H₇⁶⁺ as a centred octahedron: a lower bound from the local energy, built term by term

An electron moves around these fixed nuclei, with positions (x, y, z) in bohr:
  1: charge 1 at (0, 0, 0)
  2: charge 1 at (1.6, 0, 0)
  3: charge 1 at (0, 1.6, 0)
  4: charge 1 at (−1.6, 0, 0)
  5: charge 1 at (0, −1.6, 0)
  6: charge 1 at (0, 0, 1.6)
  7: charge 1 at (0, 0, −1.6)
E is the ground-state energy. In atomic units, without the constant repulsion between the nuclei, H = −∇²/2 + V, where V is the sum over the nuclei of −(charge)/(distance from the nucleus). Write Δ for ∇².
A variational calculation with many Gaussians gives E ≈ −4.1169 (computed). The task is to prove a lower bound without a basis set.

Terms that are alike share a coefficient, and are written as sums:
  Σ is over all the nuclei
  Σ_A is over nucleus 1
  Σ_B is over nuclei 2, 3, 4, 5, 6 and 7
  Σ_K is over the pairs (1, 2), (1, 3), (1, 4), (1, 5), (1, 6) and (1, 7), 1.6 apart
  Σ_L is over the pairs (2, 3), (2, 5), (2, 6), (2, 7), (3, 4), (3, 6), (3, 7), (4, 5), (4, 6), (4, 7), (5, 6) and (5, 7), 2.3 apart
  Σ_T is over the triples (1, 2, 3), (1, 2, 5), (1, 2, 6), (1, 2, 7), (1, 3, 4), (1, 3, 6), (1, 3, 7), (1, 4, 5), (1, 4, 6), (1, 4, 7), (1, 5, 6) and (1, 5, 7)
  Σ_U is over the triples (2, 3, 6), (2, 3, 7), (2, 5, 6), (2, 5, 7), (3, 4, 6), (3, 4, 7), (4, 5, 6) and (4, 5, 7)
Inside a sum, a, b and d are the electron's distances from the first, second and third nucleus. So |∇a| = 1 and Δa = 2/a, and c = ∇a·∇b is the cosine of the angle between the directions to the two nuclei. Also r² = x² + y² + z².

The local energy of φ = exp(−S) is
  W = Hφ/φ = V + ΔS/2 − |∇S|²/2.
For any state ψ, integration by parts gives ⟨ψ|H − W|ψ⟩ = ∫|∇ψ − ψ∇φ/φ|²/2 ≥ 0, so E ≥ inf W (Barta's inequality). Here S must be finite inside the region. It may have cusps, but no kink across a surface, which would add a delta function to W. W is concave in the coefficients of S, so optimizing them is a convex problem with one constraint for each configuration, and only a few constraints are active. Adding a multiple of f to S changes W at the rate Δf/2 − ∇S·∇f. It can raise the best bound by at most its coefficient times the sum of these rates, weighted by the active constraints' Lagrange multipliers. Limits are for ε → 0⁺. Where W diverges, the constraint is that its leading coefficient is not negative, and the rates are those of that coefficient. The rates use the printed coefficients. Multipliers and optimized values are only computed. The multipliers add up to 1, apart from those where W diverges, and negligible ones are left out. “Proved” means that W ≥ the bound was verified for all configurations by interval arithmetic on boxes, with 1/r as a coordinate far away, and with each pole bounded through its coefficient. Proved bounds are rounded down, and the gaps and their percentages come from the bounds and E as printed.

Start with S = α Σ_A(a) + β Σ_B(a), a product of orbitals on all the nuclei. W's poles at the nuclei must not be negative, so α ≥ 1 and β ≥ 1. But far away all the ∇a are parallel, so |∇S|² tends to at least 49, and the best bound is only −49/2. S needs each cusp only near its own nucleus.

Each new term comes from a scan of simple ones, with additive constants sized from the variational calculation. Every candidate in turn is added, with all the coefficients roughly optimized, and one is picked by how close its bound comes to the computed E, with a penalty for a long formula. The other candidates shown are sampled afterwards, favouring those that gain, but leaving out any that beat it or nearly tie. Pairs of the candidates shown are tried too, though some may be skipped. A pair is kept only if it looks clearly better than those tried that include the term picked and have no tiny coefficient. The search also tries dropping a term that it added earlier. These tries are reported only when they are adopted.

Round 1. About 110 candidates are tried for a term γf, including these:
  f = Σ_A(ln(3 + a²)), Δf = Σ_A(6/(3 + a²) − 4a²/(3 + a²)²).
  f = Σ_T(abd/(a + b + d)²).
  f = ln(2 Σ_A(exp(−a)) + Σ_B(exp(−a))).
  f = Σ_K((a − b)⁴), Δf = Σ_K(8(a − b)³/a − 8(a − b)³/b + 24(1 − c)(a − b)²).
  f = Σ_L(ln(3 + (a − b)²)), Δf = Σ_L(4(a − b)/(a(3 + (a − b)²)) − 4(a − b)/(b(3 + (a − b)²)) + 4(1 − c)/(3 + (a − b)²) + 8(a − b)²(c − 1)/(3 + (a − b)²)²).
  f = Σ_K(ln(a + b)), Δf = Σ_K(2/(a(a + b)) + 2/(b(a + b)) − 2(1 + c)/(a + b)²).
  f = Σ_U(1/(a + b + d)).
With all the coefficients optimized again:
  f | best γ | bound
  Σ_A(ln(3 + a²)) | no gain (meaning under about 1% of what is left to gain)
  Σ_T(abd/(a + b + d)²) | 0.94 | −4.70
  ln(2 Σ_A(exp(−a)) + Σ_B(exp(−a))) | −1.8 | −4.22
  Σ_K((a − b)⁴) | −0.037 | −4.87
  Σ_L(ln(3 + (a − b)²)) | −0.41 | −4.87
  Σ_K(ln(a + b)) | 1.8 | −4.73
  Σ_U(1/(a + b + d)) | −10 | −9.08
Keep ln(2 Σ_A(exp(−a)) + Σ_B(exp(−a))), so that S = α Σ_A(a) + β Σ_B(a) + γ ln(2 Σ_A(exp(−a)) + Σ_B(exp(−a))).
With γ = −1.8, β = 0.1 and α = 0.002, E ≥ −4.227 is proved, which leaves a gap of 0.11 to the computed E.
At the optimum, the active constraints are:
  (1) (0.36, 0.36, 0.36), 0.62 from nucleus 1: multiplier 0.78
  (2) (1.97, 0, 0), 0.37 from nucleus 2: multiplier 0.22

Round 2. About 80 candidates are tried for a term δf, including these:
  f = Σ_L(ab/(a + b)), Δf = Σ_L(2a/(b(a + b)) + 2b/(a(a + b)) + 2c/(a + b) − 2a(2 + c)/(a + b)² − 2b(2 + c)/(a + b)² + 4ab(1 + c)/(a + b)³).
  f = Σ_K(ln(3 + (a − b)²)), Δf = Σ_K(4(a − b)/(a(3 + (a − b)²)) − 4(a − b)/(b(3 + (a − b)²)) + 4(1 − c)/(3 + (a − b)²) + 8(a − b)²(c − 1)/(3 + (a − b)²)²).
  f = Σ_K(a/(3 + b)), Δf = Σ_K(2/(a(3 + b)) − 2a/(b(3 + b)²) − 2c/(3 + b)² + 2a/(3 + b)³).
  f = Σ_U(1/(a + b + d)).
  f = Σ_L((a − b)²), Δf = Σ_L(12 − 4a/b − 4b/a − 4c).
  f = Σ_L((a − b)²/(a + b)²), Δf = Σ_L(4(a − b)/(a(a + b)²) − 4(a − b)/(b(a + b)²) + 4(1 − c)/(a + b)² − 4(a − b)²/(a(a + b)³) − 4(a − b)²/(b(a + b)³) + 12(1 + c)(a − b)²/(a + b)⁴).
  f = Σ_K(1/(3 + ab)), Δf = Σ_K(−2a/(b(3 + ab)²) − 2b/(a(3 + ab)²) − 2c/(3 + ab)² + 2a²/(3 + ab)³ + 2b²/(3 + ab)³ + 4abc/(3 + ab)³).
With all the coefficients optimized again:
  f | rates at (1), (2) | weighted sum | best δ | bound
  Σ_L(ab/(a + b)) | 0.94, −5.5 | −0.48 | −0.089 | −4.190
  Σ_K(ln(3 + (a − b)²)) | 0.74, −0.44 | 0.48 | 0.15 | −4.164
  Σ_K(a/(3 + b)) | 0.531, −1.76 | 0.027 | 0.64 | −4.209
  Σ_U(1/(a + b + d)) | −0.213, 0.764 | 0.0019 | no gain
  Σ_L((a − b)²) | 11.4, −29.7 | 2.4 | 0.036 | −4.151
  Σ_L((a − b)²/(a + b)²) | 1.4, 0.77 | 1.3 | 0.020 | −4.204
  Σ_K(1/(3 + ab)) | −0.12, 0.66 | 0.052 | 0.50 | −4.203
Keep Σ_L((a − b)²), so that S = α Σ_A(a) + β Σ_B(a) + γ ln(2 Σ_A(exp(−a)) + Σ_B(exp(−a))) + δ Σ_L((a − b)²).
With δ = 0.036, γ = −3, β = 0.058 and α = −0.868, E ≥ −4.152 is proved, which leaves a gap of 0.035.
At the optimum, the active constraints are:
  (1) (0.69, 0, 0), 0.69 from nucleus 1: multiplier 0.68
  (2) (1, 1, 1), 1.5 from nuclei 2, 3 and 6: multiplier 0.21
  (3) (0, 1.92, 0), 0.32 from nucleus 3: multiplier 0.11
  (4) (ε, 0, 0), on nucleus 1: εW → α − 0.623γ − 1 (to three digits), multiplier 0.099

Round 3. About 70 candidates are tried for a term ηf, including these:
  f = Σ_K(ln(3 + (a − b)²)).
  f = Σ_K(ln(a² + b²)), Δf = Σ_K(12/(a² + b²) − 4a²/(a² + b²)² − 4b²/(a² + b²)² − 8abc/(a² + b²)²).
  f = Σ_K((a − b)²), Δf = Σ_K(12 − 4a/b − 4b/a − 4c).
  f = Σ_T(abd/(a + b + d)³).
  f = ln(1.5 Σ_A(exp(−2a)) + Σ_B(exp(−2a))).
One more from the sample is left out, because its weighted sum of rates is unreliable.
With all the coefficients optimized again:
  f | rates at (1), (2), (3), (4) | weighted sum | best η | bound
  Σ_K(ln(3 + (a − b)²)) | 0.89, 0.51, −0.66, −3.5 | 0.29 | 0.044 | −4.141
  Σ_K(ln(a² + b²)) | 5.2, −6.7, −8.8, 0 | 1.2 | 0.0065 | −4.146
  Σ_K((a − b)²) | 3.9, 2.0, −5.5, −19 | 0.59 | 0.0050 | −4.149
  Σ_T(abd/(a + b + d)³) | −0.19, −0.067, 0.0021, 0.94 | −0.050 | −0.056 | −4.149
  ln(1.5 Σ_A(exp(−2a)) + Σ_B(exp(−2a))) | 0.091, 2.2, −1.3, −1.7 | 0.21 | 0.088 | −4.134
Keep ln(1.5 Σ_A(exp(−2a)) + Σ_B(exp(−2a))), so that S = α Σ_A(a) + β Σ_B(a) + γ ln(2 Σ_A(exp(−a)) + Σ_B(exp(−a))) + δ Σ_L((a − b)²) + η ln(1.5 Σ_A(exp(−2a)) + Σ_B(exp(−2a))).
With η = 0.09, δ = 0.043, γ = −3.59, β = 0.026 and α = −1.079, E ≥ −4.1346 is proved, which leaves a gap of 0.018.

Round 4. About 60 candidates are tried for a term ζf, including these:
  f = ln(Σ(1/(2 + a))), for which, with m for the sum, ∇m = Σ((−1/(2 + a)²)∇a), Δm = Σ(2/(2 + a)³ − 2/(a(2 + a)²)) and Δf = Δm/m − |∇m|²/m².
  f = ln(Σ(1/(0.5 + a))), for which, with m for the sum, ∇m = Σ((−1/(0.5 + a)²)∇a), Δm = Σ(2/(0.5 + a)³ − 2/(a(0.5 + a)²)) and Δf = Δm/m − |∇m|²/m².
  f = Σ_T(abd/(a + b + d)³).
  f = Σ_K(1/(a² + b²)), Δf = Σ_K(−12/(a² + b²)² + 8a²/(a² + b²)³ + 8b²/(a² + b²)³ + 16abc/(a² + b²)³).
With all the coefficients optimized again:
  f | best ζ | bound
  ln(Σ(1/(2 + a))) | 0.37 | −4.1337
  ln(Σ(1/(0.5 + a))) | 0.024 | −4.1331
  Σ_T(abd/(a + b + d)³) | −0.12 | −4.1264
  Σ_K(1/(a² + b²)) | −0.011 | −4.1256
Keep Σ_K(1/(a² + b²)), so that S = α Σ_A(a) + β Σ_B(a) + γ ln(2 Σ_A(exp(−a)) + Σ_B(exp(−a))) + δ Σ_L((a − b)²) + η ln(1.5 Σ_A(exp(−2a)) + Σ_B(exp(−2a))) + ζ Σ_K(1/(a² + b²)).
With ζ = −0.011, η = 0.08, δ = 0.041, γ = −3.482, β = 0.023 and α = −1.0193, E ≥ −4.126 is proved, which leaves a gap of 0.0091.
At the optimum, the active constraints are:
  (1) (0, 0.42, 0), 0.42 from nucleus 1: multiplier 0.33
  (2) (0.8, 0.8, 0.8), 1.4 from nuclei 1, 2, 3 and 6: multiplier 0.28
  (3) (1.2, 0.5, 0.5), 0.81 from nucleus 2: multiplier 0.28
  (4) (1.08, 0, 0), 0.52 from nucleus 2: multiplier 0.08
  (5) (0, 0, 1.8), 0.20 from nucleus 6: multiplier 0.03

Round 5. About 50 candidates are tried for a term κf, including these:
  f = Σ_K((a − b)⁴).
  f = Σ_K(1/(a + b)), Δf = Σ_K(−2/(a(a + b)²) − 2/(b(a + b)²) + 4(1 + c)/(a + b)³).
  f = Σ_K(ln(0.3 + ab)), Δf = Σ_K(2a/(b(0.3 + ab)) + 2b/(a(0.3 + ab)) + 2c/(0.3 + ab) − a²/(0.3 + ab)² − b²/(0.3 + ab)² − 2abc/(0.3 + ab)²).
  f = Σ_L(ln(a² + b²)), Δf = Σ_L(12/(a² + b²) − 4a²/(a² + b²)² − 4b²/(a² + b²)² − 8abc/(a² + b²)²).
  f = ln(Σ(1/(2 + a)⁴)), for which, with m for the sum, ∇m = Σ((−4/(2 + a)⁵)∇a), Δm = Σ(20/(2 + a)⁶ − 8/(a(2 + a)⁵)) and Δf = Δm/m − |∇m|²/m².
  f = ln(Σ(1/(0.5 + a²))), for which, with m for the sum, ∇m = Σ((−2a/(0.5 + a²)²)∇a), Δm = Σ(8a²/(0.5 + a²)³ − 6/(0.5 + a²)²) and Δf = Δm/m − |∇m|²/m².
With all the coefficients optimized again:
  f | rates at (1), (2), (3), (4), (5) | weighted sum | best κ | bound
  Σ_K((a − b)⁴) | 8.1, 4.0, 6.4, 11, −71 | 4.3 | 0.00024 | −4.1247
  Σ_K(1/(a + b)) | −1.57, 1.12, 0.946, −0.666, 1.13 | 0.041 | 0.023 | −4.1253
  Σ_K(ln(0.3 + ab)) | 6.1, −5.7, −4.7, 0.75, −3.1 | −0.93 | −0.00068 | −4.1251
  Σ_L(ln(a² + b²)) | 6.5, −4.7, −3.8, 2.6, −12 | −0.39 | −0.022 | −4.1225
  ln(Σ(1/(2 + a)⁴)) | −0.49, 0.80, 0.48, −0.88, −2.9 | 0.039 | 0.032 | −4.1250
  ln(Σ(1/(0.5 + a²))) | −0.81, 0.80, 0.41, −1.0, −2.0 | −0.069 | −0.0091 | −4.1252
Keep Σ_L(ln(a² + b²)), so that S = α Σ_A(a) + β Σ_B(a) + γ ln(2 Σ_A(exp(−a)) + Σ_B(exp(−a))) + δ Σ_L((a − b)²) + η ln(1.5 Σ_A(exp(−2a)) + Σ_B(exp(−2a))) + ζ Σ_K(1/(a² + b²)) + κ Σ_L(ln(a² + b²)).
With κ = −0.02, ζ = −0.012, η = 0.09, δ = 0.048, γ = −3.712, β = 0.04773 and α = −1.1507, E ≥ −4.1227 is proved, which leaves a gap of 0.0058.

So far, S = −1.1507 Σ_A(a) + 0.04773 Σ_B(a) − 3.712 ln(2 Σ_A(exp(−a)) + Σ_B(exp(−a))) + 0.048 Σ_L((a − b)²) + 0.09 ln(1.5 Σ_A(exp(−2a)) + Σ_B(exp(−2a))) − 0.012 Σ_K(1/(a² + b²)) − 0.02 Σ_L(ln(a² + b²))
gives E ≥ −4.1227. The gap is 0.14% of the binding energy, −E.

The search went further. Those steps are left out, as each gained little or was not proved, but they did lead to a better bound. The best one proved is E ≥ −4.1218, which leaves a gap of 0.0049, and comes from
  S = −1.1224 Σ_A(a) + 0.0472 Σ_B(a) − 3.703 ln(2 Σ_A(exp(−a)) + Σ_B(exp(−a))) + 0.0466 Σ_L((a − b)²) + 0.096 ln(1.5 Σ_A(exp(−2a)) + Σ_B(exp(−2a))) − 0.012 Σ_K(1/(a² + b²)) − 0.02 Σ_L(ln(a² + b²)) + 0.006 ln(Σ(1/(0.5 + a)²)).